Delsarte–Yudin bounds for 12 axes on ℝP² with the flat-topped repulsion exp(−(r/0.5)³)

N = 12 undirected axes in ℝ³ act as classical particles. Two at an angle θ have the distance r = sin θ. The energy E sums exp(−(r/0.5)³) over all 66 pairs, and E₀ is its minimum. Particles may coincide.

Bounds are rounded outwards (lower ones down, upper ones up). Gaps and the slack on the trial come from the printed bounds.

Write exp(−(r/0.5)³) as f(t), with t = cos²θ. The zonal polynomials of ℝP² are P₁ = (3t − 1)/2, P₂ = (35t² − 30t + 3)/8, P₃ = (231t³ − 315t² + 105t − 5)/16, P₄ = (6435t⁴ − 12012t³ + 6930t² − 1260t + 35)/128, P₅ = (46189t⁵ − 109395t⁴ + 90090t³ − 30030t² + 3465t − 63)/256, … By the addition theorem, each structure factor S_k = 1 + (1/6) Σ_pairs P_k(t) is a sum of squares. For h = Σ c_k P_k,
E = 72 c₀ − 6 h(1) + Σ_pairs (f − h) + 6 Σ_(k≥1) c_k S_k,
so E₀ ≥ 72 c₀ − 6 h(1) if h ≤ f and c₁, c₂, … ≥ 0. Numerically f = 0.125 + 0.457 P₁ + 0.384 P₂ + 0.135 P₃ − 0.0188 P₄ − 0.0448 P₅ − 0.0241 P₆ + … The negative P₄ term rules out h = f.

Linear programs find h, and interval arithmetic proves h ≤ f. The dual optimum (uncertified) gives a particle w partners at each contact point t, and its first negative S_k shows the least degree worth trying next.
degree | t (w) with w ≥ 0.01 | f(t) | lower bound | next S_k ≤ −0.002 (k ≤ 30) | seconds
1 | 0.273 (11) | 0.007 | 0.46 | S₂ = −2.5 | 0.04
2 | 0 (4.6), 0.467 (6.4) | 0.0003, 0.044 | 1.719 | S₃ = −0.88 | 0.05
3 | 0.055 (5.8), 0.516 (5.2) | 0.001, 0.068 | 2.129 | S₆ = −1.5 | 0.05
6 | 0 (2.2), 0.106 (3.8), 0.523 (5) | 0.0003, 0.001, 0.072 | 2.165 | S₇ = −0.40 | 0.04
8 | 0.019 (3.6), 0.147 (2.6), 0.526 (4.9) | 0.0004, 0.002, 0.073 | 2.174 | S₁₀ = −0.33 | 0.04
11 | 0 (1.1), 0.034 (2.8), 0.155 (2.3), 0.526 (4.9) | 0.0003, 0.001, 0.002, 0.073 | 2.174 | S₁₅ = −0.61 | 0.04
15 | 0.009 (2.2), 0.05 (1.8), 0.158 (2.1), 0.526 (4.9) | 0.0004, 0.001, 0.002, 0.073 | 2.174 | – | 0.05

The best of 300 descents has, numerically, the point group D4h and 3 kinds of site (4 + 4 + 4). Its pairs lie at t = 2×10⁻⁶ (×8), 0.012 (×4), 0.020 (×4), 0.034 (×4), 0.081 (×8), 0.244 (×8), 0.255 (×2), 0.426 (×8), 0.512 (×2), 0.551 (×8), 0.566 (×4), 0.570 (×4), 0.614 (×2), where f = 0.0003355, 0.0003858, 0.0004272, 0.0005031, 0.0008729, 0.005227, 0.005833, 0.03096, 0.06531, 0.09031, 0.1017, 0.1049, 0.1471 (at the unrounded t). Its S_k start 2.5×10⁻⁵, 0.011, 0.019, 2.2, 1.4, 0.67. Its verified energy gives 2.174 ≤ E₀ ≤ 2.290. Relative to the upper bound, the gap is 80% at degree 1, 25% at 2, 7.0% at 3, 5.5% at 6, 5.1% at 8, 5.1% at 11 and 5.1% at 15.

A short certificate is exactly
h = 0.10165 + 0.3655 P₁ + 0.2928 P₂ + 0.0944 P₃ + 0.005 P₆,
with h ≤ f proved on 13 subintervals. It has h(1) = 0.85935 against f(1) = 1, so E₀ ≥ 2.162. Its slack on the trial is 0.128. From unrounded values, the S_k supply 39.7% of that, including S₂ (15.4%), S₃ (8.5%) and S₆ (15.8%). The table shares out the rest, assigning the trial's pairs to the nearest local minimum of f − h.
t | P₁, P₂, P₃, P₆ | f | h | pairs | share of slack
0 | −0.5, 0.375, −0.313, 0.226 | 0.00034 | 0.00033 | 20 | 2.6%
0.106 | −0.341, 0.027, 0.179, −0.124 | 0.00116 | 0.00111 | 18 | 19.9%
0.523 | 0.285, −0.39, −0.2, −0.209 | 0.07168 | 0.07164 | 28 | 37.8%
1 | 1, 1, 1, 1 | 1.00000 | 0.85935 | 0 | 0%

The same h gives E₀ ≥ 0.050825N² − 0.429675N for every N.
N | lower | upper
10 | 0.785 | 0.954
11 | 1.4234 | 1.4884
12 | 2.162 | 2.290
13 | 3.003 | 3.173
14 | 3.946 | 4.189